Weighted clusters for the mixed-spin (1/2, 3/2) Heisenberg model on the two-sublattice hyperhoneycomb lattice, J = (0.6, 1)

Spins 1/2 (A sites) and 3/2 (B sites) sit on the infinite hyperhoneycomb lattice (the three-coordinated net (10,3)-b). Its 3D cell has four sites (A1, A2, B1, B2), and B1(0,1,0) is B1 shifted by (0,1,0) cells. Each cell's six bonds form two symmetry classes:
class 1, J₁ = 0.6: A1–B2, A2–B1 (making dimers)
class 2, J₂ = 1: A1–B1, A1–B1(0,1,0), A2–B2(0,0,−1), A2–B2(1,0,−1) (making chains)
H = Σ J Sᵢ·Sⱼ counts each bond once, with ħ = 1. Bound the ground-state energy per site, e.

Bounds are rounded outwards (lower ones down, upper ones up). Gaps and percentages come from the printed numbers.

Let c₁, c₂ be the means of ⟨S·S⟩ over each class. Then e = 0.3 c₁ + c₂. Adding angular momenta shows 2c₂ ≥ −2 on a two-arm star (A1, B1, B1(0,1,0)) and c₁ + 2c₂ ≥ −11/4 on a three-arm star (A1, B1, B2, B1(0,1,0)). Multiplying by 0.2 and 0.3 and summing gives e ≥ −1.2250.

Any state bounds e from above. These repeat a unit along the given cell vectors, perhaps with commuting or disjoint gates on top, so that interval arithmetic can evaluate them on the infinite lattice.
optimized unit | repeated by | e ≤
four unentangled spins | (1,0,0) (0,1,0) (0,0,1) | −0.975 + 10⁻⁶
four spins with 6 commuting gates exp(−iθSᶻSᶻ), one a bond, in local axes | (1,0,0) (0,1,0) (0,0,1) | −1.1611
two 10-site clusters | (2,1,−1) (2,−1,0) (1,2,0) | −1.1305
two 10-site clusters joined by two 3-site and six 2-site gates | (2,2,−1) (1,−1,0) (0,1,1) | −1.1695

For Anderson's cluster bound, spread one cell's total couplings, 1.2 for c₁ and 4 for c₂, over the matching terms in a cluster, to make an operator W. Averaged over its symmetry copies, ⟨W⟩ = 4e in the ground state, so e ≥ λ/4 for its lowest eigenvalue λ. The weights can be tuned, and other terms added with weights that cancel over equivalent places, since neither changes that average. These are six of 43 clusters tried with tuned weights, each the best trade-off of bound and simplicity in its size range, except VI, picked as a weaker contrast:
I, a class-2 bond with two of its four neighbours: A1, B1, A2, B1(0,1,0)
II, A1 with its three neighbours: A1, B2, B1, B1(0,1,0)
III, a class-2 bond with its four neighbours and one further site: A1, B1, A2, B2, A1(0,−1,0), B1(0,1,0), B1(0,−1,0)
IV, a class-2 bond with its four neighbours and two further sites: A1, B1, A2, B2, A1(0,−1,0), B1(0,1,0), A1(0,1,0), B1(0,−1,0)
V, A1 with its three neighbours and six further sites: A1, B2, B1, B1(0,1,0), A2, A2(0,1,0), A1(0,1,0), A1(0,−1,0), B1(0,−1,0), B1(0,2,0)
VI, B1 with its three neighbours and six further sites: B1, A2, A1, A1(0,−1,0), B1(0,1,0), B1(0,−1,0), A2(0,1,0), A2(0,−1,0), A1(0,1,0), A1(0,−2,0)

The table has certified lower bounds on e, with the number of free weights in brackets. The gap is from a row's best bound to the best trial state's energy, relative to that energy's magnitude, 1.1695.
cluster | sites | bonds by class | equal weights | tuned weights | added pair terms | added four-site terms | gap | seconds
I | 4 | 1+2 | −1.3517 | −1.3516 (1) | none free | none free | 16% | <0.1
II | 4 | 1+2 | −1.2029 | none free | none free | none free | 2.9% | <0.1
III | 7 | 2+4 | −1.2553 | −1.2003 (4) | −1.1974 (11) | −1.1974 (32) | 2.4% | 0.8
IV | 8 | 2+5 | −1.3015 | −1.1999 (5) | −1.1935 (15) | −1.1934 (55) | 2.0% | 3
V | 10 | 3+6 | −1.2727 | −1.1982 (3) | −1.1925 (8) | not run | 2.0% | 6
VI | 10 | 3+6 | −1.3990 | −1.3251 (3) | −1.3158 (9) | −1.3154 (57) | 12% | 2
On V, tuned weights close 72% of the gap from −1.2727 and added pair terms 5.5%. The 8 sites of IV beat the 10 of VI by 0.122.

Number the sites of II from 1 to 4. Equal weights put 1.2 for c₁ on 1–2; 2 for c₂ on 1–3, 1–4. For total Sᶻ = 2, 3, 4, 5, W's lowest levels are −4.8112, −4.8112, −4.8112, 3.9000, and no other sector goes below the least of them. Interval Cholesky factorization proves W ≥ −4.8113, so e ≥ −1.2029.

The best lower bound is the table's entry for V with added pair terms, whose certificate isn't printed. So −1.1925 ≤ e ≤ −1.1695, which is 0.1945 to 0.2175 below the unentangled state's −0.975. Quantum Monte Carlo on 1024 sites at temperature 1/20 gives an uncertified −1.1761 ± 0.0003, 71% of the way from the lower bound to the upper.
uncertified mean | optimum of cluster V | best trial state | difference × coefficient in e
c₁ | −0.8166 | −0.7366 | 0.0240
c₂ | −0.9475 | −0.9485 | −0.0010
The last column adds up to 0.0230, which is cluster V's gap.

Retuning cluster IV, without added terms, at other values of J₁ gives these bounds, beside its uncertified means:
J₁ | e ≥ | c₁ | c₂
0 | −0.9914 | −0.03 | −0.99
0.2 | −1.0515 | −0.66 | −0.99
0.4 | −1.1218 | −0.74 | −0.97
0.8 | −1.2846 | −0.87 | −0.93
1 | −1.3745 | −0.92 | −0.91
1.4 | −1.5664 | −0.99 | −0.87
Used as a trial state at another J₁, the original ground state has energy e + (0.5 c₁)(J₁ − 0.6), which can't be below that row's bound. Since e ≤ −1.1695, J₁ = 1.4 gives c₁ ≥ (−1.5664 + 1.1695)/0.4 ≥ −0.993 and J₁ = 0 gives c₁ ≤ (−0.9914 + 1.1695)/(−0.3) ≤ −0.593.